12 repelling beads joined by 20 springs into a 2×2×3 grid

Classical beads a to l move in three dimensions. Each of the springs ab, af, ah, bc, be, bi, cd, cj, de, dk, ef, el, fg, gh, gl, hi, ij, il, jk, kl has the energy r²/2, and each of the 66 pairs of beads adds 1/r, r being their distance. Springs can cross. Enclose the lowest energy E₀.

Bounds are rounded outwards (lower ones down, upper ones up), the best c down, and energies in other dimensions up. Gaps come from the printed bounds.

For any w > 0, 1/r ≥ m(w) − wr²/2 with m = (3/2)w^(1/3), and equality at w = 1/r³. Giving each pair a weight w leaves Σ m(w) plus a quadratic form in the positions, with the matrix Ω = L − L(w), where L is the springs' graph Laplacian and L(w) that of the weights. So Ω ⪰ 0 proves E₀ ≥ Σ m(w).

Equal weights. The degrees are 3, 4, 3, 3, 4, 3, 3, 3, 4, 3, 3, 4, and det(λ − L) = λ(λ − 1)(λ − 2)²(λ − 3)³(λ − 4)(λ − 5)³(λ − 7). Its lowest nonzero root, 1, must cover the eigenvalue 12w of L(w), so w = 0.08333 (rounded down) and E₀ ≥ 43.24.

Paths. There are 20, 26, 16, 4 pairs at graph distances D = 1, 2, 3, 4. Try w = c/D³. By Cauchy–Schwarz a pair's r² is at most D times the sum of r² along a shortest path, so it loads each spring there by c/D², shared equally among such paths. The loads, divided by c, are
ab bc de ef gl hi ij kl: 1 + 3/4 + 3/9 + 1/16 = 2.1458
be bi el il: 1 + 3/4 + (8/3)/9 + (2/3)/16 = 2.088
af ah cd cj dk fg gh jk: 1 + 2/4 + (5/3)/9 + (2/3)/16 = 1.7269
Loads up to 1 keep Ω ⪰ 0, so c ≈ 0.4660. The unrounded c gives m ≈ 1.1629, 0.5815, 0.3876, 0.2907 and E₀ ≥ 45.74. Testing Ω directly allows c = 0.5826, for 49.27.

Free weights. E is convex in the Gram matrix of the beads, so its minimum in 11 dimensions is easy to find, and its unrounded distances give the best w, here rounded down.
pairs | D | r | w | m
ab bc de ef gl hi ij kl | 1 | 1.414 | 0.353 | 1.06011
af ah cd cj dk fg gh jk | 1 | 1.250 | 0.512 | 1.20000
be bi el il | 1 | 1.320 | 0.434 | 1.13568
ac df gk hj | 2 | 2.827 | 0.0442 | 0.53035
ae ai bd bf bh bj ce ci dl eg ek fl gi hl ik jl | 2 | 1.911 | 0.143 | 0.78440
ag ck dj fh | 2 | 1.768 | 0.181 | 0.84850
bl ei | 2 | 1.867 | 0.153 | 0.80227
ad aj cf ch dg fk gj hk | 3 | 3.091 | 0.0338 | 0.48499
al bg bk cl di eh ej fi | 3 | 2.302 | 0.0819 | 0.65141
ak cg dh fj | 4 | 3.334 | 0.0269 | 0.44944
Ω has the diagonal 0.935, 1.537, 0.935, 0.935, 1.537, 0.935, 0.935, 0.935, 1.537, 0.935, 0.935, 1.537, and exact elimination finds only the positive pivots 0.935, 1.09, 0.585, 0.641, 0.592, 0.009, 0.605, 0.301, 0.469, 0.008, 0.01. So E₀ ≥ 53.182. Weights of 14 digits (0.02 s) give 53.209065, and with the best of 150 descents in 3D,
53.209065 ≤ E₀ ≤ 53.209066.

Relative to the upper bound, the gap is 19% with equal weights, 14% with paths, 7.4% with the best c and under 0.0001% with free weights. The relaxed optimum spans 3 dimensions (numerically), with Σx² = 16.0, 4.87, 4.87 along its principal axes. The best energies found in 1D (73.8245) and in 2D (56.4160) obey the same bound.